20 particles with the Riesz repulsion 1/r⁹ in a periodic 3D cell

20 identical classical particles lie in a periodic cell of volume 20, which is a cube. They and their images interact by v(r) = 1/r⁹. Enclose e₀, the least value of the energy per particle e.

Bounds are rounded outwards (lower ones down, upper ones up). Gaps come from the printed bounds.

The edges are 2.714, 2.714, 2.714, and the wave exp(2πik·x) with indices (n₁ n₂ n₃) has k² = q/7.368, where q = n₁² + n₂² + n₃². Take Ewald's split v = s + w with s = ∫ exp(−τr²) τ^(7/2) dτ/Γ(9/2) over τ > π, and let a hat denote the Fourier transform. Then e = b + ½ Σ s(r) + ½ Σ m ŵ(k). The first sum is over a particle's partners and images, averaged over particles, and the second over k ≠ 0, with m = |Σ exp(2πik·x)|²/400. The constant is b = [ŵ(0) − w(0)]/2 = 0.825. Both sums are nonnegative, so e₀ ≥ 0.82.

A Bravais lattice fits if its reciprocal basis has integer indices with determinant ±20. The best found are:
basis | q | first three r (partners) | ½ Σ s | ½ Σ m ŵ | e, at most
(1 −2 −2) (2 −2 1) (2 2 1) | 9, 9, 9 | 1.094 (8), 1.214 (4), 1.357 (2) | 1.20 | 0.23 | 2.26
(2 0 −2) (0 2 −2) (1 1 3) | 8, 8, 11 | 0.94 (2), 1.152 (6), 1.273 (6) | 1.90 | 0.26 | 2.99
(0 2 2) (2 2 0) (1 −2 2) | 8, 8, 9 | 0.94 (2), 1.119 (4), 1.152 (2) | 1.97 | 0.27 | 3.07
(1 2 −1) (2 −1 −2) (1 0 3) | 6, 9, 10 | 0.96 (2), 1.016 (2), 1.103 (2) | 2.10 | 0.31 | 3.24
None of 304 numerical descents beats the first.

Following Delsarte and Yudin, move a function g(x) = Σ g_k cos(2πk·x)/20 from the first sum to the second. Both stay nonnegative if g lies below s summed over images and g_k ≥ −ŵ(k), and the bound rises by [g₀ − g(0)]/2. Linear programs find g, and Taylor bounds on boxes prove the inequality. Gaps are relative to the 1.44 between b and the upper bound. Unused waves have g_k = 0, so their ½ Σ m ŵ is dropped, which is listed for the best trial on the same scale. The relaxed (dual) optimum can give an unused wave an impossible m ≤ −0.002, and the first with k² < 5.5 is named.
q up to | waves | lower bound | gap | dropped | violated | seconds
2 | 18 | 0.93 | 92% | 16% | m(1 1 1) = −0.60 | 0.1
5 | 56 | 1.75 | 35% | 16% | m(2 1 1) = −0.064 | 0.2
9 | 122 | 2.00 | 18% | 3.8% | m(3 2 1) = −0.049 | 0.2
18 | 340 | 2.12 | 9.7% | under 0.1% | m(3 3 1) = −0.067 | 0.7
27 | 618 | 2.12 | 9.7% | under 0.1% | m(4 3 3) = −0.018 | 1.3
36 | 924 | 2.13 | 9.0% | under 0.1% | – | 1.8
So 2.13 ≤ e₀ ≤ 2.26.

Some waves of the best certificate, with m averaged over those related by symmetry (uncertified; 0 means zero within the solvers' tolerance):
indices | number | q | k | ŵ | ŵ + g_k | m, relaxed | m, trial
(1 0 0) | 6 | 1 | 0.368 | 2.71 | 7.96 | 0 | 0
(1 1 0) | 12 | 2 | 0.521 | 1.54 | 4.67 | 0 | 0
(1 1 1) | 8 | 3 | 0.638 | 0.898 | 2.66 | 0 | 0
(2 0 0) | 6 | 4 | 0.737 | 0.531 | 1.45 | 0 | 0
(2 1 0) | 24 | 5 | 0.824 | 0.317 | 0.759 | 0 | 0
(2 1 1) | 24 | 6 | 0.902 | 0.191 | 0.309 | 0 | 0
(2 2 0) | 12 | 8 | 1.042 | 0.0707 | 0 | 0.0043 | 0
(2 2 1) | 24 | 9 | 1.105 | 0.0433 | 0 | 0.26 | 0.33
(3 0 0) | 6 | 9 | 1.105 | 0.0433 | 0 | 0.031 | 0
(3 1 0) | 24 | 10 | 1.165 | 0.0267 | 0 | 0.20 | 0.17
(3 1 1) | 24 | 11 | 1.222 | 0.0165 | 0 | 0.072 | 0
(2 2 2) | 8 | 12 | 1.276 | 0.0102 | 0 | 0.029 | 0
(4 0 0) | 6 | 16 | 1.474 | 0.00154 | 0.019 | 0 | 0.33
Over all waves, and from unrounded values, the trial's ½ Σ (ŵ + g_k) m is 16% of the gap, with 16% from (4 0 0), and its pairs' s − g is the rest.

The infinite fcc crystal has e = 2.21. That lies within the enclosure, so no frustration is proved.